Rydberg blockade on a 16-site patch of the triangular lattice, at detuning Δ = 0.5

16 atoms sit on a triangular grid of spacing 1 (dots are empty):
 1   2   3   .
   4   5   6
 7   8   9  10
  11  12  13
14  15  16   .
A radius of 1.9 blockades 56 pairs. No such pair may be doubly excited. In units of half the Rabi frequency, H = −Σ σˣᵢ − Δk on the allowed configurations, where k counts excited atoms and Δ = 0.5. Bound the lowest energy E₀.

Bounds, including those on Hψ/ψ, ⟨k⟩ and the cliques' levels, are rounded outwards (lower ones down, upper ones up). Widths come from the printed bounds.

Keeping the blockade only inside the cliques {1}, {2,3}, {4,7,8,11}, {5,6,9,10}, {12,13,15,16}, {14} enlarges the space, which can only lower the energy. Each clique is then a superatom whose drive grows as √size, with lowest level −(0.5 + √(0.25 + 4×4))/2 > −2.266, −(0.5 + √(0.25 + 4×2))/2 > −1.687 and −(0.5 + √(0.25 + 4×1))/2 > −1.281, so E₀ ≥ −3×2.266 − 1.687 − 2×1.281 = −11.047.

Off-diagonal elements are ≤ 0, so E₀ ≥ min Hψ/ψ for any ψ > 0 (Barta). The N(k) configurations with k excitations leave at most F(k) atoms free to be excited. Take ψ = 0.71ᵏ. Then Hψ/ψ (last column) is lowest for an excited set that leaves the most free:
k | N | such a set | its free atoms | F | −k/0.71 − 0.5k − 0.71F ≥
0 | 1 | {} | {1…16} | 16 | −11.36
1 | 16 | {1} | {3,6,8…16} | 11 | −9.72
2 | 64 | {1,3} | {8,10…16} | 8 | −9.5
3 | 75 | {1,3,10} | {8,11,14,15,16} | 5 | −9.28
4 | 28 | {1,3,8,10} | {14,16} | 2 | −9.06
5 | 6 | {1,3,8,10,14} | {16} | 1 | −10.26
6 | 1 | {1,3,8,10,14,16} | {} | 0 | −11.46
So this ψ gives E₀ ≥ −11.46. From above, ψ = 0.6ᵏ weights the rows by N×0.36ᵏ ≈ 1, 5.76, 8.29, 3.50, 0.470, 0.0363, 0.00218. The unrounded weights give ⟨k⟩ ≥ 1.8319, so E₀ ≤ −(0.5 + 2/0.6)⟨k⟩ ≤ −7.02.

Now let ψ be any function of k. Barta gives E₀ ≥ −9.43 if every ratio r(k) = ψ(k+1)/ψ(k) has F(k)r(k) ≤ 9.43 − 0.5k − k/r(k−1). Rounding each down:
  r(0) = 9.43/16 → 0.5893
  r(1) = (9.43 − 0.5 − 1/0.5893)/11 → 0.6575
  r(2) = (9.43 − 1 − 2/0.6575)/8 → 0.6735
  r(3) = (9.43 − 1.5 − 3/0.6735)/5 → 0.6951
  r(4) = (9.43 − 2 − 4/0.6951)/2 → 0.8377
  r(5) = (9.43 − 2.5 − 5/0.8377)/1 → 0.9612
and finally 9.43 − 3 − 6/0.9612 ≈ 0.19 ≥ 0. This is a tridiagonal eigenproblem with squared off-diagonals (k+1)F(k) = 16, 22, 24, 20, 10, 6. Rayleigh's upper bound replaces F(k) by its mean (k+1)N(k+1)/N(k), giving 16, 2²×64/16 ≈ 16.0, 3²×75/64 ≈ 10.5, 4²×28/75 ≈ 5.97, 5²×6/28 ≈ 5.36, 6²×1/6 ≈ 6.00.

Or each excited atom brings its own factor:
atoms | neighbours | factor | true occupation ≈
1, 14 | 1: {2,4,5,7} | 0.9 | 0.52
3, 16 | 3: {2,4,5,6,9} | 0.9 | 0.51
10 | 10: {5,6,9,12,13} | 0.9 | 0.53
2, 15 | 2: {1,3,4,5,6,8} | 0.52 | 0.02
6, 13 | 6: {2,3,5,8,9,10,13} | 0.37 | 0.02
7 | 7: {1,4,5,8,11,12,14} | 0.52 | 0.02
4, 11 | 4: {1,2,3,5,7,8,9,11} | 0.37 | 0.01
5, 12 | 5: {1,2,3,4,6…10,12} | 0.37 | 0.004
8 | 8: {2,4,5,6,7,9,11,12,13,15} | 0.9 | 0.43
9 | 9: {3,4,5,6,8,10,11,12,13,16} | 0.52 | 0.005
Of the 191 configurations, none is worse than the first of these three:
  none excited, all free: −6×0.9 − 4×0.52 − 6×0.37 ≥ −9.700
  {2,7,9,15} excited, none free: −2 − 4/0.52 ≥ −9.693
  {1,3,8,10,14,16} excited, none free: −3 − 6/0.9 ≥ −9.667
So E₀ ≥ −9.700, against −11.46 with one factor.

Barta's and Rayleigh's bounds, each optimized separately, with parameters counted after symmetry and widths relative to the 4.9012 that driving provably gains below −3:
  ψ(k), from the two tridiagonal eigenvalues (6 parameters): [−9.4283, −7.1983], 45%
  a factor per excited atom (10 parameters): [−9.6771, −7.8621], 37%
  × a function of k (15 parameters): [−8.5132, −7.8818], 13%
  × a factor per free atom (25 parameters): [−8.0304, −7.8977], 2.7%
  × pair factors at distance 2 in the blockade graph (53 parameters, 0.1 s): [−7.9322, −7.9004], 0.65%
  eigenvector (all 191 configurations): [−7.9013, −7.9012]

Elsewhere ψ(k) gives [−3.25, −2.96] at Δ = −4, [−8.16, −6.29] at Δ = 0, [−14.86, −14.01] at Δ = 2 and [−120.30, −120.29] at Δ = 20. For large Δ the ends approach −6Δ − 6/Δ and −6Δ − 6.00/Δ.